One proton and two neutrons in the 0f7/2 shell with a delta force: bounds on the lowest I = 5/2, T = 1/2 level

One proton and two neutrons occupy one j = 7/2 orbit, a finite basis of 16 states, as in the simplest model of ⁴³Sc on a ⁴⁰Ca core. In MeV,
H = −2 n₀ − 2.1 n₁ − 0.48 n₂ − 0.99 n₃ − 0.23 n₄ − 0.94 n₅ − 0.12 n₆ − 1.63 n₇,
where n_J counts the pairs of angular momentum J = 0, …, 7 (isospin 1 for even J, 0 for odd). The pair energies are those of an attractive contact force whose spin-triplet strength is 2 times its singlet strength, scaled and rounded. Bound E, the lowest of the two levels with total spin I = 5/2 and isospin T = 1/2.

After allowing for any numerical error, bounds are rounded outwards (lower ones down, upper ones up). Gaps and percentages come from the printed numbers.

⟨H⟩ depends only on the mean n_J ≥ 0, so minimizing it under any conditions that every state obeys bounds E from below. There are 3·2/2 = 3 pairs, so E ≥ 3·(−2.1) = −6.3. Written as a sum over pairs, T² fixes Y = n₀ + n₂ + n₄ + n₆ at T(T + 1)/2 + 3·3·1/8 = 3/2. Likewise I² fixes X = 2 n₁ + 6 n₂ + 12 n₃ + 20 n₄ + 30 n₅ + 42 n₆ + 56 n₇ at I(I + 1) + 3·1·j(j + 1) = 35/4 + 189/4 = 56. These sum rules give −5.69, at n₀ = 3/2, n₁ = 14/27 and n₇ = 53/54.

The square of the rank-k multipole operator (k = 2, …, 7) can't be negative. Recoupled into pairs, it is G_k = 3 + 2 Σ R_k(J) n_J ≥ 0, with R_k(J) = −8(−1)^J{7/2 7/2 J; 7/2 7/2 k} (a 6j symbol). The isovector one (k ≥ 1) is G′_k = 9 + 2 (Σ_(J even) − 3 Σ_(J odd)) R_k(J) n_J ≥ 0. The SO(5) quasi-spin Casimir gives n₀ = [(3 − v)(19 − v)/4 + t(t + 1) − 3/4]/8 at seniority v and reduced isospin t. State counting allows (v, t) = (3, 1/2), so n₀ = 0.

Of these 14 inequalities the minimum violates three. Each step imposes the violated one that raises the bound most.
1. Imposing n₀ ≤ 0 gives E ≥ −3.49, at n₁ = 37/54, n₂ = 3/2 and n₇ = 22/27. In its place, G₃ (which was −0.23) would give −5.56 and G₅ (which was −0.017) would give −5.69.
Now all 14 hold. The linear program's multipliers give a certificate, in which no term after the first is negative in this sector. Using Σ n_J = 3,
H = −1883/540 + (1381/1350) n₃ + (173/1350) n₄ + (1237/1350) n₅ + (7/150) n₆ + (1321/900) (−n₀) + (214/135) (Y − 3/2) + (47/5400) (X − 56) ≥ −1883/540.
Leaving out one group at a time, the linear program falls to −5.56 without seniority, and can spare the G′_k, the even-rank G_k or the odd-rank G_k.

Trial states in this sector bound E from above. One of greatest G₂, with n_J ≈ 0, 0.92, 0.38, 0.54, 0.12, 0.04, 0.99, 0, gives E ≤ −2.83. The best I = 5/2, T = 1/2 vector in 19 determinants (20 ms), with n_J ≈ 0, 1.11, 0.16, 0.14, 0.58, 0.26, 0.76, 0, gives E ≤ −3.00. The best vector's excess of 0.49 MeV over −3.49 comes from the certificate's terms (multiplier times value in the unrounded state), led by (1237/1350)·0.255 for n₅ (48%), (1381/1350)·0.139 for n₃ (29%), (173/1350)·0.583 for n₄ (15%) and (7/150)·0.759 for n₆ (7%). The other 1% is rounding.

For O of the form a†a†a† (T1) or a†a†a (T2), the three-body terms of O†O + OO† ≥ 0 cancel, which leaves 37 matrix conditions on the n_J, of size ≤ 8. Step 1 satisfies them all, so they gain nothing.
conditions | E ≥ | gap | time
sum rules | −5.69 | 136% | <1 ms
linear program | −3.49 | 25% | 2 ms
+ T1 | −3.49 | 25% | 30 ms
+ T2 | −3.49 | 25% | 70 ms
Gaps to the upper bound are shares of the 1.98 MeV spread of the pair energies. So −3.49 ≤ E ≤ −3.00 MeV.

Nearby spins have these numbers of levels, two lower bounds and upper bound.
I | levels | linear program | + T1, T2 | E ≤
1/2 | 1 | −3.56 | −3.56 | −1.82
3/2 | 1 | −3.54 | −3.54 | −2.07
5/2 | 2 | −3.49 | −3.49 | −3.00
7/2 | 3 | −5.08 | −5.08 | −4.59
9/2 | 2 | −3.35 | −3.35 | −3.21
11/2 | 2 | −3.26 | −3.26 | −2.67
13/2 | 2 | −3.14 | −3.13 | −2.42
15/2 | 1 | −2.99 | −2.99 | −2.47
The lowest T = 1/2 level lies at or below −4.59. Run on all 10 possible spins, listed or not, the linear program proves that it has I = 7/2, the least bound among the rest being −3.56 at I = 1/2.